Four spin-½ fermions in a lattice of four wells, in one dimension

Four spin-½ fermions (ħ = m = 1) move in the continuum between hard walls at x = ±4, in the potential v(x) = cos(πx). They have the Rydberg-dressed repulsion w(r) = 0.5/[1 + (r/2)⁶]. E is the lowest singlet, and E′ the lowest triplet.

Bounds, including those on one-particle levels, are rounded outwards (lower ones down, upper ones up). Gaps come from the printed numbers.

The lowest one-particle levels are:
orbital | free wavenumber | energy to first order in v | certified at least
1 | (1/8)π | 0.077 + 0 | −0.029
2 | (1/4)π | 0.308 + 0 | 0.178
3 | (3/8)π | 0.694 + 0 | 0.489
4 | (1/2)π | 1.234 − 0.500 | 0.709
Dropping w gives E ≥ −2 × 0.029 + 2 × 0.178 = 0.298.

A preliminary trial state gives E ≤ 1.44. Bazley's inequality w ≥ P[P(w + c)⁻¹P]⁻¹P − c holds for any projection P and shift c > 0. If P keeps the orbital products with energy under the cutoff 1.44 + 6c, all others stay at or above 1.44, and a finite matrix gives the bound. Projected singly, the pairs in the orbitals (1,1,2,2), even or odd under exchange, would trade means for harmonic means:
pair | number | ⟨w⟩ | 1/⟨1/(w + 0.02)⟩ − 0.02
(1,1) even | 1 | 0.328 | 0.111
(1,2) odd | 3 | 0.253 − 0.131 ≈ 0.122 | 0.029
(1,2) even | 1 | 0.253 + 0.131 ≈ 0.384 | 0.187
(2,2) even | 1 | 0.239 | 0.039
First order is about 0.298 + 0.328 + 3 × 0.122 + 0.384 + 0.239 ≈ 1.615. The cutoff 1.56 keeps 13 singlets and gives 1.281. The best trial state's main configurations in the first eight orbitals have these uncertified weights.
orbitals | energy | in that matrix's lowest state | in the best trial state
(1,1,2,2) | −2 × 0.029 + 2 × 0.178 = 0.298 | 0.7868 | 0.7898
(1,2,2,3) | −0.029 + 2 × 0.178 + 0.489 = 0.816 | 0.1209 | 0.1324
(1,1,2,4) | −2 × 0.029 + 0.178 + 0.709 = 0.829 | 0.0304 | 0.0639
(1,1,3,3) | −2 × 0.029 + 2 × 0.489 = 0.920 | 0.0284 | 0.0085
(2,3,3,4) | 0.178 + 2 × 0.489 + 0.709 = 1.865 | left out | 0.0018
(1,3,4,4) | −0.029 + 0.489 + 2 × 0.709 = 1.878 | left out | 0.0012
(1,2,3,4) | −0.029 + 0.178 + 0.489 + 0.709 = 1.347 | 0.0287 | 0.0010
all others | – | 0.0048 | 0.0014

Rayleigh–Ritz gives upper bounds, and gaps are relative to w's effect, 1.14.
c | cutoff | states | lower | upper | gap | time
0.02 | 1.56 | 13 | 1.28 | 1.45 | 15% | 50 ms
0.3 | 3.24 | 34 | 1.417 | 1.436 | 1.7% | 50 ms
0.7 | 5.64 | 105 | 1.4305 | 1.4339 | 0.30% | 70 ms
1.5 | 10.44 | 361 | 1.43325 | 1.43349 | 0.021% | 0.19 s
3 | 19.44 | 1328 | 1.433440 | 1.433462 | 0.0019% | 1.5 s
At the fixed cutoff 10.44, c = 0.075 gives 1.43180, c = 0.75 gives 1.43306, c = 1.5 gives 1.43325 and c = 1.65 gives only the omitted states' 10.44 − 6 × 1.65 = 0.54. Altogether 1.433440 ≤ E ≤ 1.433462.

The same method encloses the other states.
state | bound without w | main orbitals and weight | lower | upper | minus E
lowest triplet | 0.609 | (1,1,2,3), 84% | 1.68812 | 1.68825 | [0.254658, 0.254810]
lowest quintet | 1.347 | (1,2,3,4), 99% | 2.2410048 | 2.2410069 | [0.8075428, 0.8075669]
The ratio of the quintet's excitation energy to the triplet's lies in [3.1691, 3.1712].

Other repulsions give:
w | E | E′ − E
0.05/[1 + (r/2)⁶] | [0.42839, 0.42841] | [0.30113, 0.30117]
0.125/[1 + (r/2)⁶] | [0.61334, 0.61336] | [0.28914, 0.28918]
0.25/[1 + (r/2)⁶] | [0.90260, 0.90264] | [0.27430, 0.27451]
0.75/[1 + (r/2)⁶] | [1.92610, 1.92632] | [0.23877, 0.23973]